Lower bounds from smaller clusters, for charges (−3, +2, +2, −1) of masses (5, 3, 2, 1) in a plane

Four point charges move in a continuous plane, with H = Σ pᵢ²/2mᵢ + Σᵢ<ⱼ qᵢqⱼ/rᵢⱼ and ħ = 1. Particles 1 to 4 have charges −3, +2, +2, −1 and masses 5, 3, 2, 1. E is the bottom of the spectrum, at zero total momentum. Labels such as 12 name groups of particles. Bound E by splitting H.

Bounds are rounded outwards (lower ones down, upper ones up). Gaps, and percentages of them, come from the printed numbers.

If H is split into pieces, E is at least the sum of their ground energies. An attraction −g/r with kinetic energy νk²/2, where the momentum k is conjugate to the separation, has the ground energy −2g²/ν. An isolated pair has ν = 1/mᵢ + 1/mⱼ:
attracting pairs | g | ν | energy alone
12 | 6 | 8/15 | −135
13 | 6 | 0.7 | −720/7
24 | 2 | 4/3 | −6
34 | 2 | 1.5 | −16/3

Drop the repulsions (14, 23) and divide each particle's kinetic energy equally among its attractions. Rounded down, the pairs get ν₁₂ = 4/15; ν₁₃ = 0.35; ν₂₄ = 2/3; ν₃₄ = 0.75, so E ≥ −2[36/(4/15) + 36/0.35 + 4/(2/3) + 4/0.75] ≥ −498.39. Better, particle 1 gives 0.92 to 12 and 0.08 to 13; 2 gives all to 12; 3 gives all to 13; 4 gives 0.5 to 24 and 0.5 to 34. Then ν₁₂ = 0.5173; ν₁₃ = 0.516; ν₂₄ = ν₃₄ = 0.5, and E ≥ −2[36/0.5173 + 36/0.516 + 2 × 4/0.5] ≥ −310.72.

At zero total momentum p₁ can be eliminated, and any combination Σcₙpₙ with cⱼ − cᵢ = 1 (and c₁ = 0) is conjugate to the separation of i and j. A semidefinite program picks
k₁₂ = p₂ + 0.22p₃ + 0.38p₄, ν₁₂ = 0.518
k₁₃ = 0.13p₂ + p₃ + 0.29p₄, ν₁₃ = 0.667
k₂₄ = −0.05p₂ + 0.02p₃ + 0.95p₄, ν₂₄ = 0.61
k₃₄ = 0.01p₂ − 0.09p₃ + 0.91p₄, ν₃₄ = 0.621
To three decimals, Σνk² is 0.531p₂² + 0.697p₃² + 1.196p₄² + 0.399p₂·p₃ + 0.397p₂·p₄ + 0.395p₃·p₄, and twice the kinetic energy is 0.533p₂² + 0.7p₃² + 1.2p₄² + 0.4p₂·p₃ + 0.4p₂·p₄ + 0.4p₃·p₄. Unrounded, the latter minus the former is positive semidefinite. So E ≥ −2[36/0.518 + 36/0.667 + 4/0.61 + 4/0.621] ≥ −272.94.

A triple can also keep part of a repulsion. Each takes a positive part of the kinetic form, which fixes its three ν (rounded here, with their shares of the isolated values; the rest of each is spent in triples that lack that pair). Its energy is at least inf (hφ)/φ for its Hamiltonian h and any φ > 0 (Barta). Here log φ is a polynomial of 255 terms in compactified distances, and Bernstein expansions verify the infimum. With optimized shares:
123: potential −5.34/r₁₂ − 5.46/r₁₃ + 4/r₂₃, with ν₁₂ = 0.4702 (88%), ν₁₃ = 0.6177 (88%), ν₂₃ = 0.6949 (83%). Its pair 12 alone would have −121.3, and the triple is above −143.245.
124: potential −0.66/r₁₂ − 2/r₂₄ + 1.68/r₁₄, with ν₁₂ = 0.06311 (12%), ν₂₄ = 0.54740 (41%), ν₁₄ = 0.39731 (33%). Its pair 24 alone would have −14.61, and the triple is above −14.779.
134: potential −0.54/r₁₃ − 2/r₃₄ + 1.32/r₁₄, with ν₁₃ = 0.08203 (12%), ν₃₄ = 0.90314 (60%), ν₁₄ = 0.60052 (50%). Its pair 34 alone would have −8.858, and the triple is above −9.054.
No attraction goes to 234. So E ≥ −143.245 − 14.779 − 9.054 ≥ −167.08.

From above, 200 correlated Gaussians give E ≤ −164.28, in ball arithmetic. Relative to that energy:
pieces | E ≥ | gap | seconds
pairs, equal shares | −498.39 | 203% | –
pairs, tuned shares | −310.72 | 89% | –
pairs, mixed momenta | −272.94 | 66% | 0.04
triples | −167.08 | 1.7% | 100
Thus −167.08 ≤ E ≤ −164.28, from the row for triples. Triples close 97% of the gap that pairs leave.

The rest is uncertified. The triples' own trial energies add up to −165.57, so up to about 54% of their gap comes from bounding them, and the rest from the splitting. With the repulsions dropped, the best triples would give about −268. In the Gaussian state the repulsion is 10.3 (14) and 60.0 (23), or 65% of the pairs' gap of 108.66. Each triple's mean in that state exceeds its bound. The last column is the loss, relative to |E|, of the best splitting without that triple and its copies.
triple | mean | excess, over all copies | loss without it
123 | −142.169 | 1.076 | 48%
124 | −13.976 | 0.803 | 3.6%
134 | −8.140 | 0.914 | 3.0%

The relaxations' optimal ⟨1/r⟩, beside the Gaussian state's:
pairs | coupling | pairs' optimum | triples' optimum | Gaussians
12 | −6 | 46.3 | 40 | 40.2
13 | −6 | 36.0 | 24 | 23.9
14 | +3 | dropped | 3.9 | 3.42
23 | +4 | dropped | 14 | 15.0
24 | −2 | 13.1 | 4.7 | 3.52
34 | −2 | 12.9 | 5.0 | 3.63